Stability against breakup of charges (+2, +2, −1, −3) of masses (5, 5, 1, 1)

Four point charges move in continuous three-dimensional space, with H = Σ pᵢ²/2mᵢ + Σᵢ<ⱼ qᵢqⱼ/rᵢⱼ and ħ = 1. Particles 1 to 4 have charges +2, +2, −1, −3 and masses 5, 5, 1, 1. E is the bottom of the spectrum, at zero total momentum, with identical particles symmetric in space. Labels such as 13 name groups of particles. Is there a bound state, and by how much?

All bounds are rounded outwards (lower ones down, upper ones up). Percentages come from the printed numbers and, except the first trial function's, are rounded down.

By the HVZ theorem the continuum starts at the lowest breakup into two fragments. A trial energy proves binding only against lower bounds on those. A fragment with no attraction counts as 0, and a pair with attraction −g/r and ν = 1/mᵢ + 1/mⱼ has −g²/(2ν). Triples are bounded below by a verified local energy (Barta) or by their pairs. Upper bounds come from Gaussians or from their own breakups. Rounded outwards:
13, 23: g = 2, ν = 1.2, energy [−1.6667, −1.6666]
14, 24: g = 6, ν = 1.2, energy −15
123: [−1.6689, −1.6666], not shown to be below its pair 13
124: [−20.8386, −20.7963], at least 38% below its pair 14
134, 234: [−15.0288, −15.0000], not shown to be below its pair 14

The breakups, up to symmetry, are:
fragments | their charges | energy
124 + 3 | +1, −1 | [−20.8386, −20.7963]
13 + 24 | +1, −1 | [−16.6667, −16.6666]
134 + 2 | −2, +2 | [−15.0288, −15.0000]
123 + 4 | +3, −3 | [−1.6689, −1.6666]
12 + 34 | +4, −4 | 0
The lowest is 124 + 3. If the lowest breakup has oppositely charged fragments, their 1/r tail binds them. Here every breakup is of that type. So the system is bound whatever a trial function gives.

A first trial function is exp(−Σ aᵢⱼrᵢⱼ²), with a₁₃ = a₂₃ = 0.19, a₁₄ = a₂₄ = 4.1 and the rest zero. Its kinetic energy is (3/2)Σaν ≈ (3/2)(2 × 0.19 × 1.2 + 2 × 4.1 × 1.2) ≈ 15.44. Each ⟨1/r⟩ is √(8/(πΩ)), where Ω is the pair's resistance in a network of conductances aᵢⱼ: Ω₁₂ = 0.4662, Ω₁₃ = Ω₂₃ = 2.748, Ω₁₄ = Ω₂₄ = 0.2385, Ω₃₄ = 2.754. The potential energy is 4 × 2.337 − 4 × 0.9626 − 12 × 3.268 + 3 × 0.9616 ≈ −30.83. The total, about −15.39, is 26% short of −20.8386.

Sums of such Gaussians, symmetrized and with every aᵢⱼ locally optimized as a random search adds terms, under a growing cap on their widths, give in ball arithmetic the upper bounds U. Margins are relative, and rounded down.
Gaussians | U | margin below −20.8386 | below −20.7963 (no proof) | seconds
1 | −18.34 | −12.0% | −11.9% | 0.01
3 | −20.66 | −0.858% | −0.656% | 0.07
8 | −21.19 | 1.68% | 1.89% | 0.3
20 | −21.3038 | 2.23% | 2.44% | 0.7
60 | −21.3299 | 2.35% | 2.56% | 1.9
200 | −21.3313 | 2.36% | 2.57% | 10

U first passes −20.8386 with eight Gaussians. The system is bound, by at least 0.492. A separate splitting of H into triples gives E ≥ −22.045, so the binding energy is at most 1.25.

In the last trial state (⟨1/r⟩ is rounded so as to raise the energy, and ⟨r⟩ is uncertified):
pairs | qᵢqⱼ | ⟨1/r⟩ | ⟨r⟩ | ⟨r⟩ of the pair alone
12 | +4 | 2.7522 | 0.444 | –
13, 23 | −2 | 1.0482 | 1.45 | 0.900
14, 24 | −6 | 4.3687 | 0.348 | 0.300
34 | +3 | 0.98206 | 1.47 | –